Casimir bounds for spins 1/2 on a tetrahedron inside an eight-membered ring

All 12 sites have spin s = 1/2. H = Σ J Sᵢ·Sⱼ over 26 bonds:
J = 4 on 1–2, 1–3, 1–4, 1–6, 1–12, 2–3, 2–4, 2–6, 2–8, 3–4, 3–8, 3–10, 4–10, 4–12
J = −1 on 1–5, 2–7, 3–9, 4–11, 5–6, 5–12, 6–7, 7–8, 8–9, 9–10, 10–11, 11–12
Bound E₀, the lowest of its 4096 energies, by splitting H into solvable pieces.

Bounds are rounded outwards (lower ones down, upper ones up). Gaps, the slack and its shares come from the printed numbers.

If H is a sum of pieces, E₀ is at least the sum of their lowest eigenvalues. S(A) sums the spins on the sites A, so S(A)² = Σ s(s+1) + 2Σ Sᵢ·Sⱼ. Two such spins of sizes a and b, coupled to c (written a ⊗ b → c), have S(A)·S(B) = [c(c+1) − a(a+1) − b(b+1)]/2. Images are under the 8 symmetries generated by (2 4)(6 12)(7 11)(8 10) and (1 2)(3 4)(5 7)(8 12)(9 11).

Minimizing each bond, E₀ ≥ −14×4×(1/2)×(1/2 + 1) − 12×(1/2)×(1/2) = −45. That would need S₁·S(2,3,4,6,12) = −5×0.75 = −3.75, below its minimum −1.75.

A star is a site with some of its neighbours. A linear program shares the couplings among stars:
  2 S₁·S(2,3,4,6,12) ≥ −2×(1/2)×(5/2 + 1) = −3.5; likewise S₂·S(1,3,4,6,8), S₃·S(1,2,4,8,10) and S₄·S(1,2,3,10,12)
  2 S₁·S(6,12) ≥ −2×(1/2)×(1 + 1) = −2; likewise S₂·S(6,8), S₃·S(8,10) and S₄·S(10,12)
  −S₁·S₅ ≥ −(1/2)×(1/2) = −0.25; likewise S₂·S₇, S₃·S₉ and S₄·S₁₁
  −S₅·S₆ ≥ −(1/2)×(1/2) = −0.25; likewise S₅·S₁₂, S₆·S₇, S₇·S₈, S₈·S₉, S₉·S₁₀, S₁₀·S₁₁ and S₁₁·S₁₂
Pairs in several pieces get their full J: 2×2 = 4 on 1–2, 1–3, 1–6 (and pairs equivalent by symmetry). So E₀ ≥ −4×3.5 − 4×2 − 4×0.25 − 8×0.25 = −25. No weights do better: ⟨Sᵢ·Sⱼ⟩ = −0.25 on 1–2, 1–3; 0.25 on 1–5, 5–6; −0.5 on 1–6 (and images) obeys all such inequalities at this energy. But it makes S(1,2,6)² = 2.25 + 2×(−0.25 − 2×0.5) = −0.25, below its minimum 0.75.

Adding triangles and tetrahedra:
  (4/3) S₁·S(3,6,12) ≥ −(4/3)×(1/2)×(3/2 + 1) = −5/3; likewise S₂·S(4,6,8), S₃·S(1,8,10) and S₄·S(2,10,12)
  (2/3) S(1,2,3,4)² ≥ 0
  (4/3) S(1,2,6)² ≥ (4/3)×(1/2)×(3/2) = 1; likewise S(1,4,12)², S(2,3,8)² and S(3,4,10)²
  −S₁·S₅ ≥ −(1/2)×(1/2) = −1/4; likewise S₂·S₇, S₃·S₉ and S₄·S₁₁
  −S₅·S₆ ≥ −(1/2)×(1/2) = −1/4; likewise S₅·S₁₂, S₆·S₇, S₇·S₈, S₈·S₉, S₉·S₁₀, S₁₀·S₁₁ and S₁₁·S₁₂
Pairs in several pieces get their full J: 8/3 + 4/3 = 4 on 1–2, 1–6; 3×4/3 = 4 on 1–3 (and pairs equivalent by symmetry). Subtract the squares' s(s+1) terms, (56/3)×(3/4) = 14. So E₀ ≥ −4×5/3 + 4×1 − 4×1/4 − 8×1/4 − 14 = −59/3. Bicliques such as S(1,2)·S(3,4,6) gain nothing.

S(A)², S(B)² and S(A)·S(B) commute, so mixed pieces are solvable too, bonded or not:
  (47/31) S₁·S(2,3,4,6,12) + (47/186) S(2,3,4,6,12)² is least at 1/2 ⊗ 3/2 → 1: (47/31)×(−5/4) + (47/186)×(15/4) = −235/248 [4 images]
  −(4/31) S(1,6,12)·S(3,8,10) + (4/93) S(1,6,12)² + (4/93) S(3,8,10)² is least at 3/2 ⊗ 3/2 → 3: −(4/31)×(9/4) + (4/93)×(15/4) + (4/93)×(15/4) = 1/31 [2 images]
  −(2/31) S₅·S(1,2,3,6,8) + (1/93) S(1,2,3,6,8)² is least at 1/2 ⊗ 3/2 → 2: −(2/31)×(3/4) + (1/93)×(15/4) = −1/124 [8 images]
  −(6/31) S₆·S(3,4,5,8,12) + (1/31) S(3,4,5,8,12)² is least at 1/2 ⊗ 3/2 → 2: −(6/31)×(3/4) + (1/31)×(15/4) = −3/124 [8 images]
  −(25/31) S₅·S(1,6,12) + (25/186) S(1,6,12)² is least at 1/2 ⊗ 3/2 → 2: −(25/31)×(3/4) + (25/186)×(15/4) = −25/248 [4 images]
  −(2/3) S₁·S(2,8) + (1/6) S(2,8)² is least at 1/2 ⊗ 1 → 3/2: −(2/3)×(1/2) + (1/6)×2 = 0 [8 images]
  (50/93) S(1,2,6)² ≥ (50/93)×(1/2)×(3/2) = 25/62; likewise S(1,4,12)², S(2,3,8)² and S(3,4,10)²
  −(2/31) S₁·S₅ ≥ −(2/31)×(1/2)×(1/2) = −1/62; likewise S₂·S₇, S₃·S₉ and S₄·S₁₁
Pairs in several pieces get their full J: 2×47/31 + 100/93 + 2×47/93 + 2×2/31 + 4×2/93 − 2×2/3 = 4 on 1–2; 2×47/31 + 2×47/93 + 4×2/93 − 4/31 = 4 on 1–3; −3×2/31 − 25/31 = −1 on 1–5; 47/31 + 100/93 + 47/93 + 1/3 + 25/93 + 8/93 + 2×2/31 + 4×2/93 = 4 on 1–6; 2/31 − 2/31 = 0 on 1–7, 5–8; 2×47/93 + 2×2/31 + 2×2/93 − 4/31 − 2×6/31 − 2/3 = 0 on 1–8; 2×2/31 − 2×2/31 = 0 on 1–9; 2/31 − 2/31 − 6/31 − 25/31 = −1 on 5–6; 47/93 + 25/93 + 8/93 + 2×2/93 − 4/31 − 4×6/31 = 0 on 6–8; 4×2/31 − 2×4/31 = 0 on 6–10 (and pairs equivalent by symmetry). Subtract the squares' s(s+1) terms, (1676/93)×(3/4) = 419/31. So E₀ ≥ −4×235/248 + 2×1/31 − 8×1/124 − 8×3/124 − 4×25/248 + 4×25/62 − 4×1/62 − 419/31 = −507/31.

Any state's mean energy bounds E₀ from above. A collinear state with 3, 4, 6 down frustrates 1–2, 1–12, 2–8, 3–4, 3–9, 4–11, 5–6, 6–7 and gives −10×1 − 8×0.25 + 4×0.25 + 4×1 = −7. In a coupled state Sᵢ acts as gᵢS(A) (projection theorem), with g = 1 at first. Joining A to B adds the energy K times the product S(A)·S(B), where K = Σ J gᵢgⱼ over the bonds between them:
  Align S(1,10) to 1: g = 1/2.
  Align S(3,12) to 1: g = 1/2.
  Align S(4,8) to 1: g = 1/2.
  S₇ with S₉, 1/2 ⊗ 1/2 → 0: product (0 − 0.75 − 0.75)/2 = −0.75, K = 0, energy 0.
  S₂ with S(4,8), 1/2 ⊗ 1 → 1/2: product (0.75 − 0.75 − 2)/2 = −1, K = 2×4×(1/2) = 4, energy −4; g scales by (0.75 − 1)/0.75 = −1/3 and 4/3.
  S₅ with S₁₁, 1/2 ⊗ 1/2 → 0: product (0 − 0.75 − 0.75)/2 = −0.75, K = 0, energy 0.
  S(1,10) with S₆, 1 ⊗ 1/2 → 1/2: product (0.75 − 2 − 0.75)/2 = −1, K = 4×(1/2) = 2, energy −2; g scales by (2 − 1)/0.75 = 4/3 and −1/3.
  S(1,6,10) with S(3,12), 1/2 ⊗ 1 → 1/2: product (0.75 − 0.75 − 2)/2 = −1, K = 3×4×(1/2)×(2/3) = 4, energy −4; g scales by (0.75 − 1)/0.75 = −1/3 and 4/3.
  S(1,3,6,10,12) with S(2,4,8), 1/2 ⊗ 1/2 → 0: product (0 − 0.75 − 0.75)/2 = −0.75, K = 4×(−1/3)×(−2/9) + 2×4×(−2/9)×(2/3) + 4×(−1/3)×(2/3) + 3×4×(2/3)×(2/3) + 4×(−1/3)×(1/9) = 92/27, energy −23/9.
So E₀ ≤ −2×4 − 2 − 23/9 = −113/9, with S = 0.

method | certified E₀ | relative gap to −14.387
26 bonds | ≥ −45.000 | 213%
+ 288 stars | ≥ −25.000 | 74%
+ 17 triangles and tetrahedra | ≥ −19.667 | 37%
+ 27 bicliques | ≥ −19.667 | 37%
42 pieces as above | ≥ −16.355 | 14%
best mixed pieces found on pairs, ≤ 6 connected sites, stars or bicliques (<0.1 s) | ≥ −16.320 | 13%
SDP, ⟨O†O⟩ ≥ 0 for O linear in the spins (13 moments, <0.1 s) | ≥ −24.485 | 70%
SDP, O quadratic (225 moments, 0.2 s) | ≥ −14.908 | 3.6%
collinear | ≤ −7.000 | 51%
coupled | ≤ −12.555 | 13%
diagonalization (blocks ≤ 297, <0.1 s) | −14.388 to −14.387 | 0

Uncertified ⟨Sᵢ·Sⱼ⟩, averaged over images, in the ground state (coupled state in brackets): −0.030 (−0.028) on 1–2, −0.387 (−0.417) on 1–3, −0.033 (0.000) on 1–5, −0.319 (−0.274) on 1–6, 0.093 (0.000) on 5–6. The last split's slack, −14.387 + 16.355 = 1.968, divides among its pieces by how far their means in that state (from unrounded correlations) exceed their minima:
piece | mean | minimum | share with images
−(2/3) S₁·S(2,8) + (1/6) S(2,8)² | 0.055 | 0 | 22%
−(25/31) S₅·S(1,6,12) + (25/186) S(1,6,12)² | 0.004 | −25/248 | 21%
(50/93) S(1,2,6)² | 0.492 | 25/62 | 18%
−(4/31) S(1,6,12)·S(3,8,10) + (4/93) S(1,6,12)² + (4/93) S(3,8,10)² | 0.14 | 1/31 | 11%
−(6/31) S₆·S(3,4,5,8,12) + (1/31) S(3,4,5,8,12)² | 0.002 | −3/124 | 11%
−(2/31) S₅·S(1,2,3,6,8) + (1/93) S(1,2,3,6,8)² | 0.011 | −1/124 | 8%
(47/31) S₁·S(2,3,4,6,12) + (47/186) S(2,3,4,6,12)² | −0.922 | −235/248 | 5%
−(2/31) S₁·S₅ | 0.002 | −1/62 | 4%

Diagonalization finds S = 0 for the ground state. It puts other total spins, led by 1, above −14.321, so at least 0.066 higher.